Intermediate Hamiltonians for the Deutsch potential in two dimensions

In the continuum in two dimensions, H = −½∇² + V(r) in atomic units, with V(r) = −(1 − e^(−r))/r. Bound the lowest level E with m = 0 and with |m| = 1, by splitting off a solvable Coulomb Hamiltonian H₀ and projecting the rest on N functions. Errors, in brackets, are relative to the binding energy.

Bounds are rounded outwards (lower ones down, upper ones up), and the Sturmians' κ and Z in the safe direction. Errors come from the printed numbers.

Write H = H₀ + W with W > 0. By Cauchy–Schwarz, W ≥ Σ|i⟩(B⁻¹)ᵢⱼ⟨j| for any N functions, where Bᵢⱼ = ⟨i|1/W|j⟩. Bazley takes H₀'s lowest eigenstates, so the levels are bounded below by those of an N×N matrix, but capped at the first level of H₀ that is left out. Ritz's upper bound uses ⟨i|W|j⟩ in place of B⁻¹. Integrals and eigenvalues are enclosed in interval arithmetic, and errors are measured from the middle of a validated node count's interval. The tables give that matrix's lowest eigenvalue, the cap, and the resulting bounds.

For m = 0, −0.38973951 < E < −0.38973950, and the next level is between −0.1175 and −0.1174. The base potential −1.05/r leaves W = 0.05/r + e^(−r)/r. H₀'s levels begin −2.205, −0.245 and −0.0882, and its first two reduced radial functions are √r e^(−21r/10) and (1 − 7r/5)√r e^(−7r/10). In the first, ⟨1/W⟩ ≈ 0.942122, whose inverse 1.06143 replaces ⟨W⟩ = 4683/1300 ≈ 3.60231. For N = 2, with normalized functions, B ≈ [[0.942122, −0.910717], [−0.910717, 43.4919]] and B⁻¹ ≈ [[1.08336, 0.0226855], [0.0226855, 0.0234678]].
N | matrix's lowest | cap | lower | Ritz | lower, next level
1 | −1.1436 | −0.245 | −1.144 (194%) | 1.40 (459%) | −0.245 (109%)
2 | −1.1222 | −0.0882 | −1.123 (188%) | −0.291 (25%) | −0.221 (88%)
3 | −1.1165 | −0.045 | −1.117 (187%) | −0.294 (25%) | −0.219 (86%)
4 | −1.1144 | −49/1800 | −1.115 (186%) | −0.295 (24%) | −0.218 (86%)
6 | −1.1128 | −441/33800 | −1.113 (186%) | −0.296 (24%) | −0.217 (85%)

Bound Coulomb states are not complete, but the Sturmians Sₙ, which are √r e^(−κr) times Laguerre polynomials orthonormal in the weight 1/r, are. With a base −Z/r, they make H₀ + ½κ² diagonal, with entries κ(n + 0.5) − Z for n = 0, 1, …. Projecting W on Sₙ/r then proves E ≥ −½κ² if that diagonal plus B⁻¹ is positive, and no omitted entry is negative. Any Z ≥ 1 keeps W positive, and Z is taken about as large as the omitted entries allow. The Ritz column uses its own κ, at which −½κ² is its result. For N = 1, κ = 0.884 and Z = 1.32 give the entries −0.878 and 0.006, and B⁻¹ ≈ 0.878053 lifts the first to 0.000053. For N = 2, κ = 0.882931 and Z = 2.2 give the entries −1.7585345, −0.8756035 and 0.0073275. Then B ≈ [[0.5549159894, −0.08003203145], [−0.08003203145, 0.6758685135]], and the sum [[0.074850723, 0.21709777], [0.21709777, 0.62968156]] has determinant 6.8×10⁻⁷.
N | κ | Z | lower | Sturmian Ritz | time
1 | 0.884 | 1.32 | −0.39073 (0.25%) | −0.304 (22%) | 80 ms
2 | 0.882931 | 2.2 | −0.389784 (0.011%) | −0.389641 (0.025%) | 0.2 s
3 | 0.882894 | 3 | −0.389751 (0.0029%) | −0.389683 (0.014%) | 0.3 s
4 | 0.8828831 | 3.9 | −0.3897413 (0.00046%) | −0.389720 (0.0050%) | 0.4 s
From below, one Sturmian beats the best result with six bound states.

For |m| = 1, −0.169468209 < E < −0.169468207, and the next level is between −0.06839 and −0.06838. With the base −1.05/r, H₀'s levels begin −0.245, −0.0882 and −0.045, and its first two reduced radial functions are r^(3/2) e^(−7r/10) and (1 − 7r/25)r^(3/2) e^(−21r/50). In the first, ⟨1/W⟩ ≈ 33.22516, whose inverse 0.0300977 replaces ⟨W⟩ = 15029/129600 ≈ 0.115965. For N = 2, with normalized functions, B ≈ [[33.2252, −25.3827], [−25.3827, 167.594]] and B⁻¹ ≈ [[0.0340357, 0.00515483], [0.00515483, 0.00674752]].
N | matrix's lowest | cap | lower | Ritz | lower, next level
1 | −0.2149 | −0.0882 | −0.215 (27%) | −0.129 (24%) | −0.0882 (29%)
2 | −0.2112 | −0.045 | −0.212 (25%) | −0.151 (11%) | −0.0813 (19%)
3 | −0.2099 | −49/1800 | −0.210 (24%) | −0.154 (9.1%) | −0.0807 (18%)
4 | −0.2093 | −441/24200 | −0.210 (24%) | −0.155 (8.5%) | −0.0805 (18%)
6 | −0.2088 | −0.0098 | −0.209 (23%) | −0.155 (8.5%) | −0.0803 (17%)

The deeper base −4.3/r, tuned for N = 6, has the levels −1849/450, −1.4792 and −1849/2450. In its lowest state, ⟨1/W⟩ ≈ 0.18647865, whose inverse 5.36254 replaces ⟨W⟩ ≈ 7.48649. For N = 2, with normalized functions, B ≈ [[0.1864786, −0.07651341], [−0.07651341, 0.6130137]] and B⁻¹ ≈ [[5.65200, 0.705455], [0.705455, 1.71934]].
N | matrix's lowest | cap | lower | Ritz | lower, next level
1 | 1.254 | −1.4792 | −1.48 (773%) | 3.38 (2090%) | −1.48 (2060%)
2 | −0.0686 | −1849/2450 | −0.755 (346%) | −0.003 (98%) | −0.755 (1000%)
3 | −0.16572 | −1849/4050 | −0.457 (170%) | −0.1618 (4.5%) | −0.457 (568%)
4 | −0.169815 | −1849/6050 | −0.306 (81%) | −0.16907 (0.23%) | −0.306 (347%)
6 | −0.169839 | −0.164356 | −0.16984 (0.22%) | −0.16914 (0.19%) | −0.1644 (140%)
The cap sets the lower bound on E at N = 1, 2, 3 and 4.

With Sturmians, the entries are κ(n + 1.5) − Z. For N = 1, κ = 0.5841 and Z = 1.45 give the entries −0.57385 and 0.01025, and B⁻¹ ≈ 0.573895 lifts the first to 0.000045. For N = 2, κ = 0.58231 and Z = 2.03 give the entries −1.156535, −0.574225 and 0.008085. Then B ≈ [[0.8566223, −0.08339352], [−0.08339352, 0.8748491]], and the sum [[0.0217752, 0.112320], [0.112320, 0.579536]] has determinant 3.7×10⁻⁶.
N | κ | Z | lower | Sturmian Ritz | time
1 | 0.5841 | 1.45 | −0.1706 (0.67%) | −0.1601 (5.5%) | 70 ms
2 | 0.58231 | 2.03 | −0.169543 (0.044%) | −0.16849 (0.58%) | 0.2 s
3 | 0.582194 | 2.6 | −0.1694750 (0.0040%) | −0.16934 (0.076%) | 0.3 s
4 | 0.58218313 | 3.2 | −0.16946860 (0.00023%) | −0.169455 (0.0078%) | 0.5 s
From below, two Sturmians beat the best result with six bound states.